Relaxation rate of a facilitated spin chain with a softened constraint

In equilibrium the sites of an infinite chain independently hold 0 or 1, with probabilities 2/3 and 1/3. Site i is redrawn at rate 1 if at least one of the sets {i − 1, i + 1} and {i − 1, i + 3} holds only 1's, and at rate 1/20 otherwise. Bound the generator's gap Δ.

All bounds are rounded outwards (lower ones down, upper ones up). The percentage width comes from the printed bounds, as does the percentage after “at least”, which is rounded down.

Minus the generator is H = Σhᵢ, where hᵢ = g(1 − average over site i), and the rate g depends on the context, which is written with a dot for that site. Comparison with independent sites gives Δ ≥ 1/20.

On 2 free sites (in parentheses) between fixed ones, the nonzero blocks of H are
0(00,01,10,11)000 (and 1 more with this spectrum): [[2,−1,−1,0], [−2,3,0,−1], [−2,0,3,−1], [0,−2,−2,4]]/60, eigenvalues 0, 1/20 (×2), 1/10
0(00,01,10,11)001 (and 6 more with this spectrum): [[2,−1,−1,0], [−2,3,0,−1], [−2,0,22,−20], [0,−2,−40,42]]/60, characteristic polynomial x(20x − 1)(600x² − 660x + 41), eigenvalues 0, 1/20, (33 − √843)/60, (33 + √843)/60
1(00,01,10,11)001 (and 2 more with this spectrum): [[2,−1,−1,0], [−2,22,0,−20], [−2,0,22,−20], [0,−40,−40,80]]/60, characteristic polynomial x(30x − 11)(30x² − 52x + 3), eigenvalues 0, (26 − √586)/30, 11/30, (26 + √586)/30
1(00,01,10,11)010: [[21,−1,−20,0], [−2,22,0,−20], [−40,0,41,−1], [0,−40,−2,42]]/60, eigenvalues 0, 1/20, 1, 21/20
1(00,01,10,11)011 (and 2 more with this spectrum): [[21,−1,−20,0], [−2,22,0,−20], [−40,0,60,−20], [0,−40,−40,80]]/60, characteristic polynomial x(x − 1)(60x² − 123x + 25), eigenvalues 0, 0.229, 1, 1.82

On 3 free sites, the slowest blocks of H are
0(000,001,010,011,100,101,110,111)000: [[3,−1,−1,0,−1,0,0,0], [−2,4,0,−1,0,−1,0,0], [−2,0,4,−1,0,0,−1,0], [0,−2,−2,5,0,0,0,−1], [−2,0,0,0,4,−1,−1,0], [0,−2,0,0,−2,24,0,−20], [0,0,−2,0,−2,0,5,−1], [0,0,0,−2,0,−40,−2,44]]/60, characteristic polynomial x(20x − 1)²(10x − 1)²(18000x³ − 22500x² + 3630x − 137), eigenvalues 0, 1/20 (×2), 0.0569, 1/10 (×2), 0.125, …
0(000,001,010,011,100,101,110,111)001 (and 3 more with this spectrum): [[3,−1,−1,0,−1,0,0,0], [−2,4,0,−1,0,−1,0,0], [−2,0,23,−20,0,0,−1,0], [0,−2,−40,43,0,0,0,−1], [−2,0,0,0,4,−1,−1,0], [0,−2,0,0,−2,24,0,−20], [0,0,−2,0,−2,0,24,−20], [0,0,0,−2,0,−40,−40,82]]/60, eigenvalues 0, 1/20, 0.0568, 0.0740, 0.110, …

Upper bounds. A test function Σₓe^(ikx)uₓ gives Δ ≤ f/S, its Dirichlet form over its variance, per site. Below, [w] is 1 where the string w occurs and 0 elsewhere. For u = [0000] at k = 0, f sums probability × rate × |change|² over one direction of each move that contributes: 000(1→0)000 64/2187 × 1/30 × 16; 000(1→0)001 32/2187 × 1/30 × 9; 000(1→0)01 16/729 × 1/30 × 4; 000(1→0)1 8/243 × 1/30 × 1; 100(1→0)000 32/2187 × 1/30 × 9; 100(1→0)001 16/2187 × 1/30 × 4; 100(1→0)01 8/729 × 1/30 × 1; 10(1→0)000 16/729 × 1/30 × 4; 10(1→0)001 8/729 × 1/30 × 1; 1(1→0)000 8/243 × 1/30 × 1. S is the Fourier sum of the covariances at all distances, and both come from unrounded values. The best few distinct bounds from each length of string, with k the best multiple of π/2 or π/3 for each u:
u | mean | covariance at distance 0, 1, … | k | S | f | Δ ≤
[0] | 2/3 | 2/9 | 0 | 2/9 | 61/1215 | 61/270
[00] | 4/9 | 20/81, 8/81 | 0 | 4/9 | 49/1215 | 49/540
[01] | 2/9 | 14/81, −4/81 | π | 22/81 | 16/405 | 8/55
[000] | 8/27 | 152/729, 80/729, 32/729 | 0 | 376/729 | 52/1215 | 39/470
[001] | 4/27 | 92/729, −16/729, −16/729 | π/2 | 124/729 | 7/405 | 63/620
[0000] | 16/81 | 1040/6561, 608/6561, 320/6561, 128/6561 | 0 | 3152/6561 | 224/6561 | 14/197
[00000] | 32/243 | 0.114, 0.0704, 0.0412, 0.0217, … | 0 | 0.3983 | 0.03200 | 0.0804
[000000] | 64/729 | 0.0801, 0.0508, 0.0313, 0.0183, … | 0 | 0.308 | 0.0279 | 0.0906
Optimizing u on 2, 3, 7, 9 sites (2, 4, 64, 256 parameters, 0.5 s) gives Δ ≤ 0.0897, 0.0808, 0.0633, 0.0631 at k = 0.

Lower bounds. Let εₘ be the least nonzero level of m consecutive terms with the worst fixed boundary. Terms more than 3 apart commute, so their products are ≥ 0, and ‖h‖ ≤ 1. Squaring the block and adding its translates, as Knabe did, then gives Δ ≥ (mεₘ − 3²)/(m − 3), which no length below makes positive. More flexibly, a semidefinite program makes Σᵢⱼhᵢhⱼ/(m − |i − j|) − γΣhᵢ/m + Y⊗1 − 1⊗Y ≥ 0 on the block, where Y acts on the excited states of m − 1 terms, within each class of strings that they connect. Over all translates Y cancels and only distant products are missing, so H² ≥ γH and Δ ≥ γ.
m | largest matrix | εₘ ≥ | that boundary | unknowns in Y | γ | seconds
4 | 16 | 1/20 | 0…000 | 448 | fails (≈ −0.025) | 0.1
5 | 32 | 1/20 | 0…000 | 1920 | 0.0547 | 2
6 | 64 | 1/20 | 0…000 | 7936 | 0.0619 | 74
7 | 128 | 0.049999 | 0…000 | – | not run | 0.1
8 | 256 | 0.049999 | 0…000 | – | not run | 0.6

What mattered at m = 5. Each version of that inequality is limited by a worst block state (uncertified), whose products at distance 0, 1, … add up to about the best γ, in units of its energy. With Y = 0 it has 47, 22, 7, 24, <1% of its energy on successive terms, whereas Y forces equal shares.
version | % of its energy in the leading contexts | products by distance | γ
Y = 0 | 1·011: 32, 1·001: 16, 1·010: 13, 0·100: 8, the rest: 31 | 0.605, −0.076, 0.092, −0.949, 0.004 | none
no products beyond distance 3 | 1·011: 17, 0·000: 15, 0·100: 10, 0·010: 10, the rest: 48 | 0.3158, −0.1353, 0.0435, −0.2152 | 0.00890
full | 0·000: 31, 0·010: 11, 1·011: 10, 1·000: 10, the rest: 38 | 0.1980, −0.0568, 0.0195, −0.1194, 0.0134 | 0.0547

So 0.0619 ≤ Δ ≤ 0.0631, a width of 1.9% of the upper bound. The level ε₈ ≤ 0.050001, with 67, ≈0, ≈0, ≈0, ≈0, ≈0, ≈0, 33% of its energy on successive terms (averaged over its degenerate states), lies at least 19% below Δ: the ends put it inside the bulk gap.